The quadrupole moment Θ_xx of 2,1,3-benzothiadiazole from energy bounds alone

2,1,3-Benzothiadiazole, C₆H₄N₂S, has the SMILES c1ccc2nsnc2c1, whose order numbers its heavy atoms. It is held planar, with these (y, z) in Å and their images under y → −y: C1 (0.72, −1.50), C3 (−1.44, −0.33), C4 (−0.72, 0.90), N5 (−1.24, 2.14), S6 (0, 3.15). Hydrogens lie on the outer bisectors, with C–H = 1.09 Å. Ĥ is the Coulomb Hamiltonian of 8 of its 10 valence π electrons (62 electrons in all are frozen) in 8 orbitals: π₂² π₃² π₄² π₅² of Hartree–Fock (RHF) in cc-pVDZ, and the 4 virtual π combinations closest to the STO-3G space. Its rounded integrals define a finite-basis problem, not the continuum one. Energies are in mEh, with totals counted from E(RHF) = −735.951 Eh. The Fock levels are π₂ −485 (21% each on C1 and C2), π₃ −448 (28% each on N5 and N7), π₄ −342 (34% on S6), π₅ −325 (26% each on C3 and C9), π₆ 109 (21% each on N5 and N7), π₇ 251 (23% each on C1 and C2), π₈ 260 (23% each on C3 and C9) and π₉ 450 (18% each on C4 and C8). Percentages are uncertified weights of orbitals on atoms and, below, of vectors in excitations i → a of the RHF determinant (only the largest are listed).

ψ is the lowest of 900 ¹A₁ states (in C₂v), and A is the quadrupole moment Θ_xx, ½Σq(3x² − r²) over all charges q, about the centre of nuclear charge (in ea₀²). Operators are projected on these states. Enclose ⟨A⟩ in ψ from the concavity of the lowest energy of Ĥ + λA, using a sharp floor under the second level and these trial states, found anew at each λ in fixed orbitals: configuration interaction truncated by excitation rank. Bounds are rounded outwards. Widths are taken from the printed bounds; other table entries, intermediate steps and diagnostics use unrounded values.

As exceptions, the worked example's bounds on ⟨A⟩, its δ, each λ* and ratios quoted in the text come from the printed numbers. The Ritz bound U is rounded up, and Temple's L down.

Shell by shell, RHF gives −46.687 (nuclei and frozen electrons) + 2×6.373 (π₂) + 2×3.360 (π₃) + 2×5.277 (π₄) + 2×5.991 (π₅) ≈ −4.69. A's spectrum lies between A₋ = −23.8 and A₊ = 18.2. With ψ as a trial state, the lowest ¹A₁ level of Ĥ + λ(A + 4.7) obeys E₀(λ) ≤ E₀(0) + λ(⟨A⟩ + 4.7). So ⟨A⟩ is enclosed by a Ritz bound U ≥ E₀(0) and Temple's L = E − σ²/(β − E) ≤ E₀(±λ), where E and σ are a trial state's mean energy and spread. β is the second level (at λ = 0, 56% π₄ → π₆) rounded down, and is proved by an untimed Cholesky factorization after lifting the lowest state. λ is in mEh per ea₀².

CISDT (289 functions) has U = −76.3. At λ = 20, L = −98.29 − 71.702²/(154 + 98.29) ≈ −118.7, so ⟨A⟩ ≥ −4.7 + (−118.7 + 76.3)/20 ≈ −6.9. At λ = −20, L = −107.26 − 78.813²/(122 + 107.26) ≈ −134.4, so ⟨A⟩ ≤ −4.7 + (−76.3 + 134.4)/20 ≈ −1.7.
λ | E | σ | β | L | ⟨A⟩
−100 | −730.1 | 142 | −600 | −885.2 | ≤ 3.4
−50 | −250.8 | 75.1 | −44 | −278.1 | ≤ −0.6
−20 | −107.3 | 78.8 | 122 | −134.4 | ≤ −1.7
−10 | −85.1 | 82.4 | 149 | −114.2 | ≤ −0.9
−5 | −79.1 | 83.1 | 158 | −108.3 | ≤ 1.7
0 | −76.3 | 82.8 | 163 | −105.0 | –
5 | −76.9 | 81.3 | 166 | −104.2 | ≥ −10.3
10 | −80.8 | 78.8 | 165 | −106.1 | ≥ −7.7
20 | −98.3 | 71.7 | 154 | −118.7 | ≥ −6.9
50 | −223.8 | 60.1 | 44 | −237.3 | ≥ −8.0
100 | −646.6 | 99.3 | −358 | −680.8 | ≥ −10.8

Summed over excited states, the uncertified curvature −E₀″(0) is χ = 2×1.34²/399 (12% π₃ π₅ → π₆²) + 2×2.06²/435 (17% π₂ → π₈) + 2×3.28²/466 (44% π₃ → π₇) + 2×2.53²/501 (18% π₂ → π₈) + … ≈ 0.128. If the uncertainty δ = U − L(0) = 28.7 and χ stayed constant, ±λ would give a width of 2δ/λ + χλ, which is least, 5.4, at λ* = √(57.4/0.128) ≈ 21. Of the actual 5.2, rounding aside, about 51% comes from curvature, 39% from the errors of L and the rest from the error of U. Upper bounds E cannot replace L: doing so at λ = ±0.2 would claim [−4.499, −4.473], and miss the true −4.447.

For each trial space, trying round λ in a range set by λ*, the excitation gap and A's spread, and with the width in units of 0.239, the distance from RHF's −4.686 to the uncertified true −4.447:
trial | dimension | ms each | δ | λ* | best λ tried | lower | upper | width
RHF | 1 | <0.1 | 380 | 77 | ±20 | A₋ | A₊ | 180
CISD | 81 | 1 | 33 | 23 | ±20 | −7.9 | −0.4 | 31
CISDT | 289 | 10 | 29 | 21 | ±20 | −6.9 | −1.7 | 22
CISDTQ | 611 | 45 | 1.2 | 4.3 | ±5 | −5.0 | −3.8 | 5.0
CISDTQ5 | 819 | 69 | 0.83 | 3.6 | ±5 | −4.93 | −3.95 | 4.1
CISDTQ56 | 891 | 84 | 0.0083 | 0.36 | ±0.5 | −4.495 | −4.397 | 0.41

From CISDT to CISDTQ56, δ shrinks 3500-fold and the width 53-fold. The RHF value, −4.6861, is first excluded by CISDTQ56, and that proves that correlation in this space raises ⟨A⟩ by 0.191 to 0.290 ea₀². ⟨A⟩ is negative, as CISD is the first to prove. Of the uncertified shift, 0.239, changes of occupation (chiefly π₃ −0.053, π₅ −0.092, π₆ +0.100, π₇ +0.047 and π₈ +0.056) supply 0.132. The other 0.107 is off-diagonal, A_pq times the density matrix, with its largest terms from π₇–π₉ (2×3.89×0.0123 ≈ 0.096), π₄–π₈ (2×2.63×(−0.0137) ≈ −0.072) and π₂–π₄ (2×1.88×(−0.0160) ≈ −0.060).